Blume–Emery–Griffiths model on the star lattice, with J₁, J₂, J₃, K₁ and D

The infinite star lattice has sites (0,−5), (−5,0), (5,0), (3,1), (1,3), (0,5), repeated with periods (4,4) and (−4,8), with metric R² = x² + xy + y². Each site has a spin S = 0 or ±1, and H = Σ J SᵢSⱼ + Σ K Sᵢ²Sⱼ² + Σ D Sᵢ², counting each pair once, with couplings labelled by symmetry class.

class | R² | example | pairs per site
1 | 3 | (5,0) to (3,1) | 1
2 | 4 | (3,1) to (1,3) | 1/2
3 | 13 | (5,0) to (1,3) | 2

Bound the ground-state energy per site, E₀, for (J₁, J₂, J₃, K₁, D) = (3, 1, 1, −3, 1), (5, 3, 3, 5, 1), (5, −3, −2, 5, 1) and (6, 4, 6, 1, 5).

With spatial averages Q = ⟨S²⟩, C = ⟨SᵢSⱼ⟩ and X = ⟨Sᵢ²Sⱼ²⟩, the energy per site is E = J₁C₁ + (1/2)J₂C₂ + 2J₃C₃ + K₁X₁ + DQ. An inequality that holds in every state of a small cluster can be averaged over all the cluster's symmetry images. That makes it a linear constraint on these moments in any configuration, periodic or not. Below, a, b, c, … are the values on a cluster's sites, in order, and brackets give the classes of their pairs. Each step adds a constraint that the last optimum violates, and minimizes E again. The steps were picked from a wider search, with the final certificate known.

For (3, 1, 1, −3, 1), E = Q + 3C₁ + (1/2)C₂ + 2C₃ − 3X₁. Term by term, E ≥ −17/2 at the moments (Q, C₁, C₂, C₃, X₁) = (0, −1, −1, −1, 1).
On the pair a (5,0), b (3,1) [in class 1], a² + b² − 2a²b² ≥ 0 in all 3² states, so L₁ = Q − X₁ ≥ 0. It was −1 at the last optimum; now linear programming gives E ≥ −15/2 at (1, −1, −1, −1, 1).
On the triangle a (4,−1), b (5,0), c (1,3) [ab in class 1; ac, bc in 3], a² + b² + ab + ac + bc − a²b² ≥ 0 in all 3³ states, so L₂ = 2Q + C₁ + 2C₃ − X₁ ≥ 0. It was −2; now E ≥ −11/2 at (1, −1, −1, 0, 1).
On (4,−1), (5,0), (3,1) [all pairs in class 1], 2a² + 2b² + 2c² + 3ab + 3ac + 3bc − a²b² − a²c² − b²c² ≥ 0 in all 3³ states, so L₃ = 2Q + 3C₁ − X₁ ≥ 0. It was −2; now E ≥ −25/6 at (1, −1/3, −1, −1/3, 1).
On (5,0), (3,1), (1,3) [ab in 1; bc in 2; ac in 3], a² + b² + ab + ac + bc − a²b² ≥ 0 in all 3³ states, so L₄ = 2Q + C₁ + C₂ + C₃ − X₁ ≥ 0. It was −2/3; now E ≥ −23/6 at (1, −1/3, −1/3, −1/3, 1).
The certificate is E + 23/6 = (3/4)L₂ + (7/12)L₃ + (1/2)L₄ + (8/3)(1 − Q) + (7/6)(1 − X₁), in which no term is negative. From above, a search of periodic cells suggests S = −1 where x + y ≡ 0, 3, 5 mod 8; otherwise S = +1 (12-site cell). Per cell SᵢSⱼ sums to −4 over 12, −2 over 6 and −8 over 24 pairs, which matches the optimum, so E₀ = −23/6.
Relative to the ordering energy (a uniformly random configuration’s energy minus this one’s), −2/3 + 23/6 = 19/6, the gap went 147%, 116%, 53%, 11%, 0, and dropping one constraint reopens it to 32% (L₂), 37% (L₃) or 11% (L₄). For general couplings the multipliers are (4J₃ − J₂)/4 on L₂, (4J₁ − J₂ − 4J₃)/12 on L₃, J₂/2 on L₄, (2J₁ + J₂ + 4J₃ − 3D)/3 on (1 − Q) and (−2J₁ − J₂ − 4J₃ − 6K₁)/6 on (1 − X₁). Varying D alone, the proof holds for D ≤ 11/3.

For (5, 3, 3, 5, 1), E = Q + 5C₁ + (3/2)C₂ + 6C₃ + 5X₁. With L₁ to L₄, E ≥ −22/3 at (1, −2/3, −2/3, −2/3, 0).
On the sites of L₁, ab + a²b² ≥ 0 in all 3² states, so L₅ = C₁ + X₁ ≥ 0. It was −2/3; now E ≥ −13/2 at (1, 0, −1, −1, 0).
On the sites of L₂, 2c² + ab + 2ac + 2bc + a²b² ≥ 0 in all 3³ states, so L₆ = 2Q + C₁ + 4C₃ + X₁ ≥ 0. It was −2; now E ≥ −7/2 at (1, −1/4, −1, −1/2, 1/4).
On a (4,−1), b (5,0), c (3,1), d (1,3), add these lines, whose means follow the arrows:
  2d² → 2Q
  ab + ac + bc → 3C₁
  2cd → 2C₂
  2(ad + bd) → 4C₃
  a²b² + a²c² + b²c² → 3X₁
Over 3⁴ states the least sum is 0, so L₇ = 2Q + 3C₁ + 2C₂ + 4C₃ + 3X₁ ≥ 0. It was −2; now E ≥ −2 at (1, −1/2, 0, −1/2, 1/2).
On a (4,−1), b (5,0), c (3,1), d (1,3) [ab, ac, bc in 1; cd in 2; ad, bd in 3], a² + b² + d² + 2ab + ac + 2ad + bc + 2bd + cd ≥ 0 in all 3⁴ states, so L₈ = 3Q + 4C₁ + C₂ + 4C₃ ≥ 0. It was −1, but (1, −1/4, 0, −1/2, 1/4) still reaches −2.
On the sites of L₃, −a² − b² − c² + a²b² + a²c² + b²c² ≥ −1 in all 3³ states, so L₉ = 1 − 3Q + 3X₁ ≥ 0. It was −5/4; now E ≥ −8/9 at (4/9, −1/9, 0, −2/9, 1/9).
The certificate is E + 8/9 = (2/3)L₅ + (5/12)L₆ + (5/12)L₇ + (2/3)L₈ + (8/9)L₉. Take S = −1 at (0,−5), (5,−5), (7,0), (−9,1), (−4,1), (1,3), (7,5), (1,8); S = +1 at (−1,−8), (1,−4), (4,−1), (−5,0), (8,1), (−3,4), (0,7), (4,9); otherwise S = 0, with periods (12,−12), (12,12) (36-site cell). Per cell SᵢSⱼ sums to −4 over 36, 0 over 18 and −16 over 72 pairs, which matches the optimum, so E₀ = −8/9.
Relative to the ordering energy, 26/9 + 8/9 = 34/9, the gap went 171%, 149%, 69%, 29%, 29%, 0, and dropping one constraint reopens it to 2.9% (L₅), 7.4% (L₆), 9.3% (L₇), 12% (L₈) or 29% (L₉). As X₁ = 1/9 + (2/3)L₅ + (1/6)L₆ + (1/6)L₇ − (1/3)L₈ − (1/9)L₉, any configuration within ε of E₀ has 1/9 − (1/2)ε ≤ X₁ ≤ 1/9 + ε.

For (5, −3, −2, 5, 1), E = Q + 5C₁ − (3/2)C₂ − 4C₃ + 5X₁. With L₁ to L₉, E ≥ −11/2 at (0, 0, 1, 1, 0).
On (3,1), (1,3) [in class 2], the integer N = a−b has ⟨N⟩ = 0 and ⟨N²⟩ = 2Q − 2C₂, so N(N−1) ≥ 0 gives L₁₀ = Q − C₂ ≥ 0. It was −1; now E ≥ −13/3 at (2/3, −1/3, 2/3, 1, 1/3).
On the sites of L₂, 2c² + ab − 2ac − 2bc + a²b² ≥ 0 in all 3³ states, so L₁₁ = 2Q + C₁ − 4C₃ + X₁ ≥ 0. It was −8/3; now E ≥ −5/3 at (2/3, −1/3, 2/3, 1/3, 1/3).
On the sites of L₇, add:
  2d² → 2Q
  ab + ac + bc → 3C₁
  −2cd → −2C₂
  −2(ad + bd) → −4C₃
  a²b² + a²c² + b²c² → 3X₁
Over 3⁴ states the least sum is 0, so L₁₂ = 2Q + 3C₁ − 2C₂ − 4C₃ + 3X₁ ≥ 0. It was −4/3; now E ≥ −2/3 at (2/3, −1/3, 0, 1/3, 1/3).
On the sites of L₈, a² + b² + d² + 2ab + ac − 2ad + bc − 2bd − cd ≥ 0 in all 3⁴ states, so L₁₃ = 3Q + 4C₁ − C₂ − 4C₃ ≥ 0. It was −2/3; now E ≥ −4/9 at (4/9, −1/9, 0, 2/9, 1/9).
The certificate is E + 4/9 = (11/6)L₅ + (4/9)L₉ + (1/12)L₁₁ + (7/12)L₁₂ + (1/3)L₁₃. Take S = −1 at (−1,−8), (0,−5), (−5,0), (−9,1), (8,1), (7,5), (1,8), (4,9); S = +1 at (5,−5), (1,−4), (4,−1), (7,0), (−4,1), (1,3), (−3,4), (0,7); otherwise S = 0, with periods (12,−12), (12,12) (36-site cell). Per cell SᵢSⱼ sums to −4 over 36, 0 over 18 and 16 over 72 pairs, which matches the optimum, so E₀ = −4/9.
Relative to the ordering energy, 26/9 + 4/9 = 10/3, the gap went 152%, 117%, 37%, 6.7%, 0, and dropping one constraint reopens it to 12% (L₅), 17% (L₉), 1.7% (L₁₁), 12% (L₁₂) or 6.7% (L₁₃). The simpler choice of S = −1 at (1,−4), (4,−3), (4,−1), (7,0), (−9,1), (1,3); S = +1 at (1,−9), (−1,−3), (−4,1), (−4,3), (−1,4), (1,8); otherwise S = 0, with periods (8,8), (−8,16) (24-site cell) has moments (1/2, −1/6, 1/6, 1/6, 1/6), so the certificate's nonzero term is L₁₁ = 1/3, and it lies (1/12)·(1/3) = 1/36 above the lower bound.

For (6, 4, 6, 1, 5), E = 5Q + 6C₁ + 2C₂ + 12C₃ + X₁. With L₁ to L₁₃, E ≥ −31/9 at (1, 4/27, −7/9, −19/27, 2/3).
On the sites of L₁, −a² − b² + a²b² ≥ −1 in all 3² states, so L₁₄ = 1 − 2Q + X₁ ≥ 0. It was −1/3; now E ≥ −8/3 at (7/9, 1/9, −5/9, −5/9, 5/9).
On the sites of L₇, add:
  2d² + a² + b² → 4Q
  ab + ac + bc → 3C₁
  2cd → 2C₂
  2(ad + bd) → 4C₃
  −a²b² → −X₁
Over 3⁴ states the least sum is 0, so L₁₅ = 4Q + 3C₁ + 2C₂ + 4C₃ − X₁ ≥ 0. It was −4/9; now E ≥ −9/4 at (3/4, 0, −1/4, −1/2, 1/2).
On a (4,−1), b (5,0), c (7,0), d (3,1), e (1,3), add:
  4a² + 2(b² + c² + d² + e²) → 12Q
  5(ab + ad) + 3bd → 13C₁
  2(bc + de) → 4C₂
  4(ac + ae + be + cd) → 16C₃
  b²d² − (a²b² + a²d²) → −X₁
Over 3⁵ states the least sum is 0, so L₁₆ = 12Q + 13C₁ + 4C₂ + 16C₃ − X₁ ≥ 0. It was −1/2; now E ≥ −20/9 at (7/9, 1/9, −1/3, −5/9, 5/9).
The certificate is E + 20/9 = (13/9)L₂ + (7/6)L₆ + (20/9)L₁₄ + (8/9)L₁₅ + (1/18)L₁₆. Take S = −1 where x − y ≡ 2 mod 3; otherwise S = +1 (6-site cell). Per cell SᵢSⱼ sums to 6 over 6, −3 over 3 and −12 over 12 pairs, and the moments are (1, 1, −1, −1, 1), so −20/9 ≤ E₀ ≤ −2. The gap, (1/18)·4 = 2/9, comes from L₁₆ = 4. The search did not close it.
Relative to the ordering energy, 34/9 + 2 = 52/9, the gap went 25%, 12%, 4.3%, 3.8%, and dropping one constraint widens it to 14% (L₂), 29% (L₆), 15% (L₁₄), 9.4% (L₁₅) or 4.3% (L₁₆).

The searches whose results were kept took 0.3 s.